Certified bond orders and charges of a C₁₂H₁₂ non-Kekulé diradical with one pentagon in the Hubbard model

The molecule is C₁₂H₁₂, with the SMILES [CH2]C(=C)C=CC1=CC(=C)C([CH2])=C1. Its 12 carbons, numbered in that order, have one π orbital each, and the 12 bonds are 1–2–3, 4–5–6–7–8–9, 10–11, 2–4, 6–12, 8–10 and 10–12. The Hamiltonian is H = −t Σ hᵢⱼ + U Σ nᵢ↑nᵢ↓, where hᵢⱼ = Σσ (c†ᵢσ cⱼσ + h.c.) hops along a bond. Here t = 1 and U = 3, so energies are in units of t.

Consider the lowest state of this finite lattice model with 12 π electrons and total spin S = Sᶻ = 0, or the equal mixture if there are several. We bound its expectation values of 12 local operators X, such as h₄₅, n₇, n₁↑n₁↓ and S₄·S₅. A bond's order is ⟨hᵢⱼ⟩/2.

Bounds are rounded outwards (lower ones down, upper ones up, after a tiny safety margin that can shift even round values). Ratios and percentages come from the printed numbers.

The Hückel levels are −2.308, −1.871, −1.342, −1, −0.534, 0 (twice), 0.424, 0.865, 1.712, 2 and 2.055, so 12 free electrons leave an open shell, with two in the two orbitals at 0. A Lanczos vector of spin 0 over 853,776 determinants shows that the lowest singlet has ⟨H⟩ ≤ −7.7735, against −6.6688 for the best determinant found, a correlation energy of 1.1047. So that singlet's ⟨X⟩ lies between the least and greatest values over all moments that obey its ceiling on ⟨H⟩, make ⟨A†B⟩ a positive semidefinite matrix, and have ⟨A†Z⟩ = 0 for Z = Σnᵢ − 12 and the total Sᶻ and S⁺. They are also invariant under spin rotations and the four permutations of the atoms that preserve H. A and B run over 1, cᵢσ, nᵢ, nᵢ↑nᵢ↓, cᵢ↑cᵢ↓ and the spins Sᵢ and the families below, together with adjoints, spin-rotated images and i ↔ j.

level | added | moments | ⟨H⟩ ≥ | room under the ceiling | room/correlation energy | seconds for all X
1 | nᵢ↓cᵢ↑ on the 12 atoms | 358 | −8.8456 | 1.0721 | 97% | 6.1
2 | Sᶻᵢcⱼ↑ + S⁻ᵢcⱼ↓ on the 12 bonds | 704 | −8.2300 | 0.4565 | 41% | 17
3 | Sᶻᵢcₖ↑ + S⁻ᵢcₖ↓ on the 16 pairs i, k two bonds apart; c†ᵢσ cⱼσ′ and cᵢσ cⱼσ′ on the 12 bonds | 1768 | −7.9817 | 0.2082 | 19% | 130
4 | stationarity conditions, ⟨[H, A†B]⟩ = 0, true of any eigenstate, for A and B of the form cᵢ↑ or nᵢ↓cᵢ↑ | 1846 | −7.9777 | 0.2042 | 18% | 150

Each end of each interval on ⟨X⟩ has its own verified certificate.

X | level 1 | level 2 | level 3 | level 4 | symmetry-averaged trial state
h₁₂ | [0.17, 1.42] | [0.51, 1.38] | [0.688, 1.316] | [0.815, 1.205] | 1.086
h₂₄ | [−0.50, 1.83] | [−0.03, 1.58] | [0.224, 1.371] | [0.374, 1.206] | 0.758
h₄₅ | [−0.33, 1.99] | [0.36, 1.88] | [0.711, 1.763] | [0.838, 1.595] | 1.359
h₅₆ | [−0.48, 1.87] | [−0.01, 1.63] | [0.266, 1.395] | [0.396, 1.249] | 0.803
h₈,₁₀ | [−0.52, 1.74] | [−0.12, 1.45] | [0.118, 1.210] | [0.295, 1.058] | 0.604
h₄₅ − h₈,₁₀ | [−1.39, 2.10] | [−0.60, 1.67] | [−0.154, 1.397] | [0.070, 1.174] | 0.755
n₇ | [0.60, 1.41] | [0.75, 1.28] | [0.839, 1.191] | [0.918, 1.111] | 1.013
n₉ | [0.60, 1.38] | [0.73, 1.24] | [0.815, 1.155] | [0.899, 1.074] | 0.985
n₁↑n₁↓ | [−0.01, 0.39] | [0.00, 0.27] | [0.011, 0.191] | [0.040, 0.155] | 0.076
n₆↑n₆↓ | [−0.01, 0.63] | [0.00, 0.45] | [0.035, 0.337] | [0.088, 0.260] | 0.159
S₄·S₅ | [−0.75, 0.75] | [−0.67, 0.06] | [−0.603, −0.101] | [−0.543, −0.134] | −0.417
S₈·S₁₀ | [−0.71, 0.71] | [−0.49, 0.17] | [−0.321, 0.108] | [−0.303, 0.100] | −0.064

Level 4 proves that bond 4–5 has a higher order than 8–10. No level proves that atom 7 has a negative π charge or that atom 9 has a positive π charge, as in the trial state. Subtracting level 4's intervals of h₄₅ and h₈,₁₀ would give [−0.220, 1.300], 1.38 times as wide as bounding the difference itself. Stationarity narrows the intervals by 6% for S₈·S₁₀ up to 49% for n₉.

A worse trial state raises the ceiling. At level 3 the interval for h₈,₁₀ then grows like this:

ceiling raised by | room | interval | width/√room
0 | 0.2082 | [0.118, 1.210] | 2.4
0.2 | 0.4082 | [−0.088, 1.412] | 2.3
0.6 | 0.8082 | [−0.377, 1.661] | 2.3
3 | 3.2082 | [−1.405, 2.001] | 1.9

From the first row to the third, the width goes as the room to the power 0.46, near the ½ expected if the least energy at fixed ⟨X⟩ is quadratic in ⟨X⟩.